Rydberg blockade on a 20-site patch of the maple-leaf lattice, at detuning Δ = 1.5

20 atoms sit on a triangular grid of spacing 1 (dots are empty):
   .   .   .   1   .
 .   2   3   4   5   .
   6   7   8   9   .
10  11   .  12  13  14
   .  15  16  17  18
 .   .  19  20   .   .
A radius of 1.3 blockades 38 pairs. No such pair may be doubly excited. In units of half the Rabi frequency, H = −Σ σˣᵢ − Δk on the allowed configurations, where k counts excited atoms and Δ = 1.5. Bound the lowest energy E₀.

Bounds, including those on Hψ/ψ, ⟨k⟩ and the cliques' levels, are rounded outwards (lower ones down, upper ones up). Widths come from the printed bounds.

Keeping the blockade only inside the cliques {1,4,5}, {2,3,7}, {6,10,11}, {8,9,12}, {13,14,18}, {15,16,19}, {17,20} enlarges the space, which can only lower the energy. Each clique is then a superatom whose drive grows as √size, with lowest level −(1.5 + √(2.25 + 4×3))/2 > −2.638 and −(1.5 + √(2.25 + 4×2))/2 > −2.351, so E₀ ≥ −6×2.638 − 2.351 = −18.179.

Off-diagonal elements are ≤ 0, so E₀ ≥ min Hψ/ψ for any ψ > 0 (Barta). The N(k) configurations with k excitations leave at most F(k) atoms free to be excited. Take ψ = 0.88ᵏ. Then Hψ/ψ (last column) is lowest for an excited set that leaves the most free:
k | N | such a set | its free atoms | F | −k/0.88 − 1.5k − 0.88F ≥
0 | 1 | {} | {1…20} | 20 | −17.6
1 | 20 | {1} | {2,3,6…20} | 17 | −17.6
2 | 152 | {1,10} | {2,3,7,8,9,12…20} | 14 | −17.6
3 | 557 | {10,15,20} | {1…5,7,8,9,12,13,14,18} | 12 | −18.47
4 | 1034 | {1,10,15,20} | {2,3,7,8,9,12,13,14,18} | 9 | −18.47
5 | 940 | {1,2,10,15,20} | {8,9,12,13,14,18} | 6 | −18.47
6 | 376 | {1,2,8,10,15,20} | {13,14,18} | 3 | −18.46
7 | 50 | {1,2,8,10,13,15,20} | {} | 0 | −18.46
So this ψ gives E₀ ≥ −18.47. From above, ψ = 1.1ᵏ weights the rows by N×1.21ᵏ ≈ 1, 24.2, 223, 987, 2216, 2438, 1180, 190. The unrounded weights give ⟨k⟩ ≥ 4.531, so E₀ ≤ −(1.5 + 2/1.1)⟨k⟩ ≤ −15.03.

Now let ψ be any function of k. Barta gives E₀ ≥ −18.44 if every ratio r(k) = ψ(k+1)/ψ(k) has F(k)r(k) ≤ 18.44 − 1.5k − k/r(k−1). Rounding each down:
  r(0) = 18.44/20 → 0.922
  r(1) = (18.44 − 1.5 − 1/0.922)/17 → 0.9326
  r(2) = (18.44 − 3 − 2/0.9326)/14 → 0.9496
  r(3) = (18.44 − 4.5 − 3/0.9496)/12 → 0.8983
  r(4) = (18.44 − 6 − 4/0.8983)/9 → 0.8874
  r(5) = (18.44 − 7.5 − 5/0.8874)/6 → 0.8842
  r(6) = (18.44 − 9 − 6/0.8842)/3 → 0.8847
and finally 18.44 − 10.5 − 7/0.8847 ≈ 0.028 ≥ 0. This is a tridiagonal eigenproblem with squared off-diagonals (k+1)F(k) = 20, 34, 42, 48, 45, 36, 21. Rayleigh's upper bound replaces F(k) by its mean (k+1)N(k+1)/N(k), giving 20, 2²×152/20 ≈ 30.4, 3²×557/152 ≈ 33.0, 4²×1034/557 ≈ 29.7, 5²×940/1034 ≈ 22.7, 6²×376/940 ≈ 14.4, 7²×50/376 ≈ 6.52.

Barta's and Rayleigh's bounds, each optimized separately, with parameters counted after symmetry and widths relative to the 5.4865 that driving provably gains below −10.5:
  ψ(k), from the two tridiagonal eigenvalues (7 parameters): [−18.4373, −15.1162], 61%
  a factor per excited atom (20 parameters, 0.2 s): [−17.9338, −15.8904], 37%
  × a function of k (26 parameters, 0.1 s): [−17.6036, −15.8958], 31%
  × a factor per free atom (43 parameters, 1 s): [−16.4156, −15.9717], 8.1%
  × pair factors at distance 2 in the blockade graph (83 parameters, 5 s): [−16.2799, −15.9761], 5.5%
  eigenvector (all 3130 configurations): [−15.9866, −15.9865]

Elsewhere ψ(k) gives [−4.32, −4.04] at Δ = −4, [−12.00, −9.80] at Δ = 0, [−20.99, −17.56] at Δ = 2 and [−141.05, −140.32] at Δ = 20. For large Δ the ends approach −7Δ − 21/Δ and −7Δ − 6.52/Δ.